Anticommuting sets for the Ising model in a tilted field on a star with four arms

Each site has a spin ½ with Pauli matrices X, Y, Z, and a string is a product of these. Enclose the lowest eigenvalue E₀ of
  (a) H = −Z₁Z₂ − Z₁Z₃ − Z₁Z₄ − Z₁Z₅ − 3X₁ − 5X₂ − 5X₃ − 5X₄ − 5X₅ − 2Z₁ − Z₂ − Z₃ − Z₄ − Z₅
  (b) H = Z₁Z₂ + 2Z₁Z₃ + Z₁Z₄ + Z₁Z₅ − 4X₁ − 3X₂ − 4X₃ − 3X₄ − 3X₅ − Z₁ − Z₂ − 2Z₃ − Z₄ − Z₅

Bounds are rounded outwards (lower ones down, upper ones up). Percentages come from the rounded numbers as printed.

(a) Giving each term its own lowest eigenvalue, E₀ ≥ −33. These terms anticommute:
  Z₁Z₂ with X₁, X₂
  Z₁Z₃ with X₁, X₃
  Z₁Z₄ with X₁, X₄
  Z₁Z₅ with X₁, X₅
  X₁ with Z₁
  X₂ with Z₂
  X₃ with Z₃
  X₄ with Z₄
  X₅ with Z₅
A sum Σ aP of mutually anticommuting strings squares to Σ a², so it is at least −√(Σ a²). Splitting the terms into such groups,
  −3X₁ − 2Z₁ ≥ −√(9 + 4) = −√13
  −5X₂ − Z₂ ≥ −√(25 + 1) = −√26
  −5X₃ − Z₃ ≥ −√(25 + 1) = −√26
  −5X₄ − Z₄ ≥ −√(25 + 1) = −√26
  −5X₅ − Z₅ ≥ −√(25 + 1) = −√26
  −Z₁Z₂ − Z₁Z₃ − Z₁Z₄ − Z₁Z₅ ≥ −4 (term by term)
and E₀ ≥ −4 − √13 − 4√26 ≥ −28.0017.

Putting a = ⟨P⟩ gives Σ⟨P⟩² ≤ 1 on any such set. These inequalities can be added with weights, even where the sets overlap. The weighted sets
  3 × {X₁, Z₁}
  2 × {X₂, Z₂}
  2 × {Z₁Z₂, X₂}
  2 × {X₃, Z₃}
  2 × {Z₁Z₃, X₃}
  2 × {X₄, Z₄}
  2 × {Z₁Z₄, X₄}
  2 × {X₅, Z₅}
  2 × {Z₁Z₅, X₅}
add up to 2⟨Z₁Z₂⟩² + 2⟨Z₁Z₃⟩² + 2⟨Z₁Z₄⟩² + 2⟨Z₁Z₅⟩² + 3⟨X₁⟩² + 4⟨X₂⟩² + 4⟨X₃⟩² + 4⟨X₄⟩² + 4⟨X₅⟩² + 3⟨Z₁⟩² + 2⟨Z₂⟩² + 2⟨Z₃⟩² + 2⟨Z₄⟩² + 2⟨Z₅⟩² ≤ 19. By Cauchy–Schwarz, with each squared coupling divided by its coefficient in that sum,
  ⟨H⟩² ≤ 19·(1/2 + 1/2 + 1/2 + 1/2 + 9/3 + 25/4 + 25/4 + 25/4 + 25/4 + 4/3 + 1/2 + 1/2 + 1/2 + 1/2) = 1900/3,
so E₀ ≥ −10√57/3 ≥ −25.1662.

For an upper bound, take these blocks side by side (unnormalized, with Z = 1 on ↑):
  3|↑↑⟩ + 2|↑↓⟩ + |↓↑⟩ + |↓↓⟩ on sites 1 and 5, with ⟨X₁⟩ = 2/3, ⟨Z₁⟩ = 11/15, ⟨X₅⟩ = 14/15, ⟨Z₅⟩ = ⟨Z₁Z₅⟩ = 1/3
  3|↑⟩ + 2|↓⟩ on site 2, with ⟨X₂⟩ = 12/13, ⟨Z₂⟩ = 5/13
  3|↑⟩ + 2|↓⟩ on site 3, with ⟨X₃⟩ = 12/13, ⟨Z₃⟩ = 5/13
  3|↑⟩ + 2|↓⟩ on site 4, with ⟨X₄⟩ = 12/13, ⟨Z₄⟩ = 5/13
A term's mean is the product of its parts' means in the blocks. This gives ⟨H⟩ = −(11/15)·(5/13) − (11/15)·(5/13) − (11/15)·(5/13) − 1/3 − 3·(2/3) − 5·(12/13) − 5·(12/13) − 5·(12/13) − 5·(14/15) − 2·(11/15) − 5/13 − 5/13 − 5/13 − 1/3 = −1602/65 ≤ −24.6461.

Hence −25.1662 ≤ E₀ ≤ −24.6461, a gap of 2.1% of the trial energy's depth below the spectrum's mean (at 0). Numerically (uncertified) E₀ ≈ −24.7680, so the lower bound has 77% of the slack. In the numerical ground state the sets have Σ⟨P⟩² ≈ 0.98, 0.99, 0.97, 0.99, 0.97, 0.99, 0.97, 0.99, 0.97. Equality in the bound would need, among other things, ⟨X₁⟩ ≈ 0.75, ⟨Z₁Z₂⟩ ≈ 0.38 and ⟨Z₁Z₃⟩ ≈ 0.38, where that state has 0.70, 0.27 and 0.27.

(b) Term by term, E₀ ≥ −28. Grouping the terms,
  −4X₁ + 2Z₁Z₃ ≥ −√(16 + 4) = −2√5
  −3X₂ − Z₂ ≥ −√(9 + 1) = −√10
  −4X₃ − 2Z₃ ≥ −√(16 + 4) = −2√5
  −3X₄ − Z₄ ≥ −√(9 + 1) = −√10
  −3X₅ − Z₅ ≥ −√(9 + 1) = −√10
  −Z₁ + Z₁Z₂ + Z₁Z₄ + Z₁Z₅ ≥ −4 (term by term)
and E₀ ≥ −4 − 4√5 − 3√10 ≥ −22.4312.

The weighted sets
  2 × {X₁, Z₁}
  2 × {X₂, Z₂}
  2 × {Z₁Z₂, X₂}
  4 × {X₃, Z₃}
  3 × {Z₁Z₃, X₁}
  1 × {Z₁Z₃, X₃}
  2 × {X₄, Z₄}
  2 × {Z₁Z₄, X₄}
  2 × {X₅, Z₅}
  2 × {Z₁Z₅, X₅}
add up to 2⟨Z₁Z₂⟩² + 4⟨Z₁Z₃⟩² + 2⟨Z₁Z₄⟩² + 2⟨Z₁Z₅⟩² + 5⟨X₁⟩² + 4⟨X₂⟩² + 5⟨X₃⟩² + 4⟨X₄⟩² + 4⟨X₅⟩² + 2⟨Z₁⟩² + 2⟨Z₂⟩² + 4⟨Z₃⟩² + 2⟨Z₄⟩² + 2⟨Z₅⟩² ≤ 22. By Cauchy–Schwarz,
  ⟨H⟩² ≤ 22·(1/2 + 4/4 + 1/2 + 1/2 + 16/5 + 9/4 + 16/5 + 9/4 + 9/4 + 1/2 + 1/2 + 4/4 + 1/2 + 1/2) = 4103/10,
so E₀ ≥ −20.2559.

For an upper bound, take these blocks side by side:
  4|↑↑⟩ + 3|↑↓⟩ + 6|↓↑⟩ + 3|↓↓⟩ on sites 1 and 3, with ⟨X₁⟩ = 33/35, ⟨Z₁⟩ = ⟨Z₁Z₃⟩ = −2/7, ⟨X₃⟩ = 6/7, ⟨Z₃⟩ = 17/35
  3|↑⟩ + 2|↓⟩ on site 2, with ⟨X₂⟩ = 12/13, ⟨Z₂⟩ = 5/13
  3|↑⟩ + 2|↓⟩ on site 4, with ⟨X₄⟩ = 12/13, ⟨Z₄⟩ = 5/13
  3|↑⟩ + 2|↓⟩ on site 5, with ⟨X₅⟩ = 12/13, ⟨Z₅⟩ = 5/13
This gives ⟨H⟩ = (−2/7)·(5/13) + 2·(−2/7) + (−2/7)·(5/13) + (−2/7)·(5/13) − 4·(33/35) − 3·(12/13) − 4·(6/7) − 3·(12/13) − 3·(12/13) + 2/7 − 5/13 − 2·(17/35) − 5/13 − 5/13 = −8303/455 ≤ −18.2483.

Hence −20.2559 ≤ E₀ ≤ −18.2483, a gap of 11% of the trial energy's depth below the spectrum's mean (at 0). Numerically E₀ ≈ −18.4283, so the lower bound has 91% of the slack. In the ground state the sets have Σ⟨P⟩² ≈ 0.91, 0.98, 0.89, 0.96, 0.95, 0.81, 0.98, 0.89, 0.98, 0.89. Equality in the bound would need, among other things, ⟨Z₁⟩ ≈ 0.54, ⟨Z₁Z₃⟩ ≈ −0.54 and ⟨Z₁Z₂⟩ ≈ −0.54, where that state has −0.22, −0.28 and −0.20.